Weighted clusters for the SU(3) Heisenberg model on the triangle-decorated simple cubic lattice, J = (1, 1)

SU(3) spins, each with three colours, sit on the infinite simple cubic lattice with an extra site joined to both ends of every bond. Its 3D cell has four sites (A, B1 to B3), and A(1,0,0) is A shifted by (1,0,0) cells. Each cell's nine bonds form two symmetry classes:
class 1, J₁ = 1: A–A(1,0,0), A–A(0,1,0), A–A(0,0,1) (original bonds, making a connected net)
class 2, J₂ = 1: A–B1, A–B1(0,1,0), A–B2, A–B2(0,0,1), A–B3, A–B3(−1,0,0) (making a connected net)
H = Σ J Pᵢⱼ counts each bond once. Pᵢⱼ swaps two sites' colours. Bound the ground-state energy per site, e.

Bounds are rounded outwards (lower ones down, upper ones up), and a tiny safety margin can shift even round values. Unless stated otherwise, gaps and percentages come from the printed numbers.

Let p₁, p₂ be the means of ⟨P⟩ over each class. Then e = 0.75 p₁ + 1.5 p₂. The contents of Young diagrams with at most three rows show 6p₂ ≥ −2 on a six-arm star (A, B1, B2, B3, B1(0,1,0), B2(0,0,1), B3(−1,0,0)) and 6p₁ + 6p₂ ≥ −2 on a twelve-arm star. Multiplying by 0.125 and 0.125 and summing gives e ≥ −0.5000.

Any state bounds e from above. These repeat a unit along the given cell vectors, perhaps with commuting or disjoint gates on top, so that interval arithmetic can evaluate them on the infinite lattice.
optimized unit | repeated by | e ≤
eight unentangled spins | (1,1,0) (1,0,1) (0,1,1) | 10⁻⁶
one 10-site, one 9-site and one 1-site cluster | (2,2,−1) (1,0,1) (0,1,1) | −0.1756
one 10-site, one 9-site and one 1-site cluster joined by five 3-site gates | (2,2,−1) (1,0,1) (0,1,1) | −0.2484

For Anderson's cluster bound, spread one cell's total couplings, 3 for p₁ and 6 for p₂, over the matching terms in a cluster, to make an operator W. Averaged over its symmetry copies, ⟨W⟩ = 4e in the ground state, so e ≥ λ/4 for its lowest eigenvalue λ. The weights can be tuned, and other terms added with weights that cancel over equivalent places, since neither changes that average. These are five of 38 clusters tried with tuned weights, each the best trade-off of bound and simplicity in its size range, except IV, picked as a weaker contrast:
I, A with four of its twelve neighbours: A, B3(−1,0,0), A(−1,0,0), B3, A(1,0,0)
II, a class-2 bond with five of its eleven neighbours: A, B1, A(0,−1,0), B3(−1,0,0), A(−1,0,0), B3, A(1,0,0)
III, A with eight of its twelve neighbours: A, B3(−1,0,0), A(−1,0,0), B3, A(1,0,0), B1, B2, B1(0,1,0), B2(0,0,1)
IV, a class-2 bond with seven of its eleven neighbours: A, B1, A(0,−1,0), B1(0,1,0), A(0,1,0), A(1,0,0), A(−1,0,0), A(0,0,1), A(0,0,−1)
V, a class-2 bond with nine of its eleven neighbours: A, B1, B1(0,1,0), B2, B3, B2(0,0,1), B3(−1,0,0), A(1,0,0), A(−1,0,0), A(0,0,1), A(0,0,−1)

The table has certified lower bounds on e, with the number of free weights in brackets. The gap is from a row's best bound to the best trial state's energy, relative to 0.9984, that state's depth below the infinite-temperature energy 0.75.
cluster | sites | bonds by class | equal weights | tuned weights | added pair terms | added three-site terms | gap | seconds
I | 5 | 2+4 | −1.5001 | −1.2501 (1) | none free | none free | 100% | 0.2
II | 7 | 3+6 | −1.2501 | −0.8560 (4) | −0.8560 (5) | −0.8560 (9) | 61% | 0.4
III | 9 | 2+8 | −0.9155 | −0.6474 (2) | −0.6425 (4) | −0.6425 (8) | 39% | 1
IV | 9 | 6+4 | −1.2294 | −1.0887 (2) | −1.0630 (4) | −1.0415 (8) | 79% | 1
V | 11 | 4+10 | −0.9347 | −0.4680 (2) | −0.4669 (5) | not run | 22% | 14
On V, tuned weights close 68% of the gap from −0.9347 and added pair terms 0.16%. The 7 sites of II beat the 9 of IV by 0.1855.

Number the sites of V from 1 to 11. Each row's terms share its weight evenly.
for | terms | equal weight | mean in a ground state of that W | tuned weight
p₁ | 1–8, 1–9, 1–10, 1–11 | 3 | −0.247 | 3
p₂ | 1–2, 1–3 | 1.2 | −0.116 | 2.007
p₂ | 1–4, 1–5, 1–6, 1–7 | 2.4 | −0.192 | 3.949
p₂ | 4–11, 5–8, 6–10, 7–9 | 2.4 | −0.999 | 0.044
Equal weights let p₂ be −0.999 on 4–11 but −0.116 on the equivalent 1–2. Tuning gives these two terms the weights 0.011 and 1.0, and both means become −0.262 in a mixture of the tuned W's lowest states. For the Young diagrams [9,1,1], [8,2,1], [7,3,1], [6,4,1], [5,5,1], W's lowest levels are −1.8724, −1.8720, −1.8718, −1.8716, −1.8667, and no other sector goes below the least of them. With these rounded weights, interval Cholesky factorization proves W ≥ −1.8725, so e ≥ −0.4682. The table's −0.4680 comes from a separate certificate, with the weights tuned to seven decimals.

That optimum still tells apart operators that the lattice makes equivalent. Added terms equalize the sets (a), (b) and (c) in turn.
set | added terms | mean just before its turn | weight
(a) | P on 2–8, 2–9, 2–10, 2–11, 3–8, 3–9, 3–10, 3–11 | 0.839 | 0.022
(a) | P on 4–8, 4–9, 5–10, 5–11, 6–8, 6–9, 7–10, 7–11 | 0.477 | −0.022
(b) | P on 2–3 | −0.240 | −0.007
(b) | P on 4–6, 5–7 | 0.695 | 0.007
(c) | P on 2–4, 2–5, 2–6, 2–7, 3–4, 3–5, 3–6, 3–7 | 0.350 | −0.01
(c) | P on 4–5, 4–7, 5–6, 6–7 | 0.491 | 0.01
The four earlier weights are now 3, 2.026, 3.924, 0.05. With this rounding, W ≥ −1.8676, so e ≥ −0.4669, a gain of 0.0013. With unrounded weights, the three steps bring 61%, 23% and 16% of the gain.

So −0.4669 ≤ e ≤ −0.2484, which is 0.2484 to 0.4669 below the unentangled state's 0.
uncertified mean | optimum of cluster V | best trial state | difference × coefficient in e
p₁ | −0.1014 | 0.0709 | 0.1292
p₂ | −0.2606 | −0.2010 | 0.0894
The last column adds up to 0.2186, which differs from cluster V's gap of 0.2185 owing to rounding.

Retuning cluster III, without added terms, at other values of J₂ gives these bounds, beside its uncertified means:
J₂ | e ≥ | p₁ | p₂
0.25 | −0.6507 | −0.96 | 0.19
0.5 | −0.6090 | −0.85 | 0.04
0.75 | −0.6145 | −0.73 | −0.06
1.25 | −0.6947 | −0.58 | −0.14
1.5 | −0.7501 | −0.28 | −0.24
2 | −0.9628 | −0.11 | −0.29
Used as a trial state at another J₂, the original ground state has energy e + (1.5 p₂)(J₂ − 1), which can't be below that row's bound. Since e ≤ −0.2484, J₂ = 2 gives p₂ ≥ (−0.9628 + 0.2484)/1.5 ≥ −0.477 and J₂ = 0.25 gives p₂ ≤ (−0.6507 + 0.2484)/(−1.125) ≤ 0.358.